Order of two Bloch levels at Y in a rectangular lattice with plane group p2mg

A particle in the infinite continuum has H = −∇² + V, with

V = 0.6 C₁ + 0.4 C₂
C₁ = sin x sin y
C₂ = sin x sin 2y

The coordinates are the phases bᵢ·r of the cell's reciprocal basis, so ∇² = ∂x² + 2∂y², with energies in units of ħ²b₁²/2m. Reciprocal vectors G = (h, j) have integer entries, and |G|² = h² + 2j².

At Bloch vector k = (0, 1/2), sector A is even under (x, y) → (−x + π, y), and odd under (x + π, −y). Sector B is even under (−x + π, y) and (x + π, −y). Bound their lowest levels, E_A and E_B, and Δ = E_B − E_A.

Bounds are rounded outwards (lower ones down, upper ones up). Percentages and bounds on Δ come from the printed numbers.

Term by term V ≥ −(0.6×1 + 0.4×1) = −1, and subdividing the cell proves V ≥ v = −0.869.

Sector A has symmetrized waves of kinetic energy 0.5, 1.5, 4.5, …, of which nine are needed.

function | kinetic energy t | mean square
f₁ = sin(y/2) | 0.5 | 1/2
f₂ = sin x cos(y/2) | 1.5 | 1/4
f₃ = cos 2x sin(y/2) | 4.5 | 1/4
f₄ = sin(3y/2) | 4.5 | 1/2
f₅ = sin x cos(3y/2) | 5.5 | 1/4
f₆ = cos 2x sin(3y/2) | 8.5 | 1/4
f₇ = sin(5y/2) | 12.5 | 1/2
f₈ = sin x cos(5y/2) | 13.5 | 1/4
f₉ = cos 2x sin(5y/2) | 16.5 | 1/4

C₁f₁ = (1/2) f₂ − (1/2) f₅
C₂f₁ = (1/2) f₅ − (1/2) f₈
Vf₁ = 0.3 f₂ − 0.1 f₅ − 0.2 f₈
C₁f₂ = (1/4) f₁ − (1/4) f₃ + (1/4) f₄ − (1/4) f₆
C₂f₂ = (1/4) f₄ − (1/4) f₆ + (1/4) f₇ − (1/4) f₉
Vf₂ = 0.15 f₁ − 0.15 f₃ + 0.25 f₄ − 0.25 f₆ + 0.1 f₇ − 0.1 f₉

So f₁ has energy θ = 0.5, and squared couplings (after normalization) w₂ = 0.3²/2 = 0.045, w₅ = 0.1²/2 = 0.005 and w₈ = 0.2²/2 = 0.02. Orthogonal to f₁ and f₂, H ≥ t + v ≥ 4.5 − 0.869 = 3.631. So E = 0.451 is a lower bound if the Schur complement of H − E on f₁ and f₂ is nonnegative. Each other function lowers that by at most the product of its couplings over t + v − E, which leaves 1/2 × [[a, b], [b, c]], with
a = 0.049 − 0.005/4.18 − 0.02/12.18 ≥ 0.0461
c = 0.5245 − 0.07375/3.18 − 0.03125/7.18 − 0.01/11.18 − 0.005/15.18 ≥ 0.4957
b = 0.15
As a > 0 and ac ≥ b², E_A ≥ 0.451. From above, f₁ + u f₂ has energy (0.5 + 0.3 u + 0.75 u²)/(1 + 0.5 u²), and u = −0.29 gives E_A ≤ 0.457.

Sector B starts at t = 0.5, 1.5, 4.5, …, of which nine are needed.

function | t | mean square
g₁ = cos(y/2) | 0.5 | 1/2
g₂ = sin x sin(y/2) | 1.5 | 1/4
g₃ = cos 2x cos(y/2) | 4.5 | 1/4
g₄ = cos(3y/2) | 4.5 | 1/2
g₅ = sin x sin(3y/2) | 5.5 | 1/4
g₆ = cos 2x cos(3y/2) | 8.5 | 1/4
g₇ = cos(5y/2) | 12.5 | 1/2
g₈ = sin x sin(5y/2) | 13.5 | 1/4
g₉ = cos 2x cos(5y/2) | 16.5 | 1/4

C₁g₁ = (1/2) g₂ + (1/2) g₅
C₂g₁ = (1/2) g₅ + (1/2) g₈
Vg₁ = 0.3 g₂ + 0.5 g₅ + 0.2 g₈
C₁g₂ = (1/4) g₁ − (1/4) g₃ − (1/4) g₄ + (1/4) g₆
C₂g₂ = (1/4) g₄ − (1/4) g₆ − (1/4) g₇ + (1/4) g₉
Vg₂ = 0.15 g₁ − 0.15 g₃ − 0.05 g₄ + 0.05 g₆ − 0.1 g₇ + 0.1 g₉

Here θ = 0.5, and w₂ = 0.3²/2 = 0.045, w₅ = 0.5²/2 = 0.125 and w₈ = 0.2²/2 = 0.02. Keeping g₁ and g₂, with E = 0.426 below 4.5 − 0.869:
a = 0.074 − 0.125/4.205 − 0.02/12.205 ≥ 0.0426
c = 0.537 − 0.01375/3.205 − 0.00125/7.205 − 0.01/11.205 − 0.005/15.205 ≥ 0.5313
b = 0.15
As a > 0 and ac ≥ b², E_B ≥ 0.426. From above, g₁ + u g₂ has energy (0.5 + 0.3 u + 0.75 u²)/(1 + 0.5 u²), and u = −0.29 gives E_B ≤ 0.457.

So far −0.031 ≤ Δ ≤ 0.006, which leaves the order open. Now let P project on a sector's n functions of least kinetic energy, listed above or not. Ritz's upper bound ignores the rest. Schur's lower bound keeps the couplings to them, but lowers V to −0.869 among them. Aronszajn's lowers W = V + 0.869 ≥ 0 to WP(PWP)⁻¹PW, and also bounds the second level, which Temple's inequality needs.

sector | n | Ritz (upper) | Schur | Aronszajn | Temple | (upper − best lower)/splitting | time
A | 1 | 0.50 | 0.34 | 0.35 | 0.28 | 697% | 5 ms
A | 4 | 0.4554 | 0.4520 | 0.4520 | 0.4269 | 16% | 5 ms
A | 10 | 0.452427 | 0.452401 | 0.452401 | 0.452039 | 0.12% | 5 ms
A | 22 | 0.45240289 | 0.45240278 | 0.45240278 | 0.45239901 | 0.00051% | 5 ms
B | 1 | 0.50 | 0.32 | 0.34 | −0.13 | 743% | 3 ms
B | 4 | 0.457 | 0.425 | 0.427 | 0.324 | 139% | 3 ms
B | 10 | 0.430940 | 0.430871 | 0.430872 | 0.429916 | 0.32% | 4 ms
B | 22 | 0.43087487 | 0.43087476 | 0.43087476 | 0.43087113 | 0.00051% | 4 ms

Hence −0.02152813 ≤ Δ ≤ −0.02152791, and B is lower. Among all the levels at this k (uncertified), E_A is band 2 and E_B is band 1.

First-order perturbation theory gives Δ = 0, missing the splitting. Second order gives 0.5 − 0.045/1 − 0.005/5 − 0.02/13 ≈ 0.4524615 for A, which is provably too high, by about 0.27% of |Δ|. For B it gives 0.5 − 0.045/1 − 0.125/5 − 0.02/13 ≈ 0.4284615, which is provably too low, by about 11% of |Δ|.

Against E_B ≈ 0.43087476 (from a more precise calculation), at n = 10 the Ritz value, 0.43093979, is 0.00006503 too high and the Schur bound, 0.43087128, is 0.00000348 too low. The omitted part of the state has mean kinetic energy 17 and mean potential −0.02 (uncertified), where the bound assumes −0.869. Giving every omitted function the least of their kinetic energies, 16.5, makes the Schur bound 0.43086569, which multiplies its error by 2.6. Using the floor −1 instead makes the Schur bound 0.43087071, which multiplies its error by 1.2.